A ground-state bootstrap for a spin-½ chain with XX, X and Z terms

Each site n ∈ ℤ has a spin ½, with Pauli matrices Xₙ, Yₙ, Zₙ, and

H = Σₙ [−XₙXₙ₊₁ + 0.75 Xₙ + 2 Zₙ].

Without a trial state, bound ⟨Xₙ⟩ and the energy per site, e, in every translation-invariant ground state.

Bounds are rounded outwards (lower ones down, upper ones up). Widths and percentages come from the printed bounds.

A ground state is stationary and no local operator A can lower its energy, so ⟨[H, A]⟩ = 0 and ⟨A†[H, A]⟩ ≥ 0. Here

[H, Xₙ] = 2i(2Yₙ),
[H, Yₙ] = 2i(−2Xₙ + 0.75Zₙ − Xₙ₋₁Zₙ − ZₙXₙ₊₁),
[H, Zₙ] = 2i(−0.75Yₙ + Xₙ₋₁Yₙ + YₙXₙ₊₁).

A semidefinite program over locally translation-invariant density matrices on three spins gives only ⟨Xₙ⟩ ≥ −1. Each line adds one equation, or the real part of one inequality, rescaled and with its strings translated to the origin. It was picked for its gain and brevity, from up to 12 violated ones tried at that step. Its value at the previous optimum and the program's new bound follow. Any last steps that gained almost nothing are left out.
- A = Y₁: ⟨8X₁ − 3Z₁ + 4X₁Z₂ + 4Z₁X₂⟩ = 0 (was −8.00), and now ⟨Xₙ⟩ ≥ −0.775.
- A = Y₁Z₂: ⟨8X₁Z₂ + 3Y₁Y₂ − 3Z₁Z₂ + 4X₁Z₂Z₃ − 4Y₁Y₂X₃⟩ = 0 (was 4.03), and now ⟨Xₙ⟩ ≥ −0.724.
- A = X₁Y₂: ⟨4Z₁ + 8X₁X₂ − 3X₁Z₂ − 8Y₁Y₂ + 4X₁Z₂X₃⟩ = 0 (was −0.36), and now ⟨Xₙ⟩ ≥ −0.714.

Starting afresh from ⟨Xₙ⟩ ≤ 1:
- A = Y₁: ⟨8X₁ − 3Z₁ + 4X₁Z₂ + 4Z₁X₂⟩ = 0 (was 8.00), and now ⟨Xₙ⟩ ≤ 0.526.
- A = 2X₁ − iY₁ − Z₁: ⟨3X₁ + 23Z₁ − 8X₁X₂ − 4X₁Z₂ − 4Z₁X₂⟩ ≤ −19 (was −2.01), and now ⟨Xₙ⟩ ≤ −0.141.
- A = 2X₁ − 2iY₁ − Z₁: ⟨X₁ − 70Z₁ + 40X₁X₂ + 8X₁Z₂ + 8Z₁X₂⟩ ≥ 76 (was 65.94), and now ⟨Xₙ⟩ ≤ −0.469.
- A = Y₁X₂: ⟨4Z₁ + 8X₁X₂ − 8Y₁Y₂ − 3Z₁X₂ + 4X₁Z₂X₃⟩ = 0 (was 2.56), and now ⟨Xₙ⟩ ≤ −0.624.

Starting afresh from e ≤ 2.210:
- A = 2X₁X₂ − 2iX₁Y₂ − Y₁Y₂: ⟨9X₁ + 104Z₁ − 20X₁X₂ + 6Z₁X₂ + 48Z₁Z₂ − 8Z₁X₂X₃⟩ ≤ −48 (was 147.01), and now e ≤ 0.092.
- A = 2X₁ − 2iY₁ − X₁Z₂: ⟨15X₁ + 40Z₁ − 40X₁X₂ − 16Y₁Y₂ − 32Z₁Z₂⟩ ≤ −64 (was 33.19), and now e ≤ −1.643.
- A = Y₁: ⟨8X₁ − 3Z₁ + 4X₁Z₂ + 4Z₁X₂⟩ = 0 (was 2.76), and now e ≤ −1.781.

The state may be averaged over complex conjugation and over the Pauli strings that commute with H, which settles many equations. With the remaining ones that fit the window (for single strings A within it), and the inequalities of all A on k adjacent spins, the bounds are as follows. Where a smaller program happened to certify slightly more, the tables keep its bound. Widths are those of e, relative to the estimate |e| ≈ 2.47106 from the trial state below.

spins | k | equations | ⟨Xₙ⟩ | e | width / |e| | time
3 | 2 | 6 | −0.706 to −0.661 | −2.476 to −2.446 | 1.2% | 0.08 s
4 | 3 | 28 | −0.7027 to −0.6994 | −2.47184 to −2.47101 | 0.034% | 0.9 s
5 | 3 | 120 | −0.70251 to −0.70180 | −2.47150 to −2.47104 (unconverged) | 0.019% | 3 s
6 | 3 | 496 | −0.70248 to −0.70231 | −2.47110 to −2.47106 | 0.0016% | 60 s

A matrix-product state of bond dimension 8 has ⟨Xₙ⟩ = −0.70246 and proves e ≤ −2.47106. On five spins:

conditions | ⟨Xₙ⟩
equations only | −0.7026 to 0.259
equations, k = 1 | −0.7026 to −0.665
equations, k = 2 | −0.7026 to −0.692
equations, k = 3 | −0.70251 to −0.70180
e ≤ −2.47106 only | −0.711 to −0.692
equations, k = 3, e ≤ −2.47106 | −0.70251 to −0.70180

The interval from commutators, of width 0.00071, is 27 times narrower than the one from the trial energy, of width 0.019. Without a trial state, the best bounds are −0.70248 ≤ ⟨Xₙ⟩ ≤ −0.70231 and −2.47110 ≤ e ≤ −2.47106. They come from the first table's row for six spins. The programs' certificates are not printed.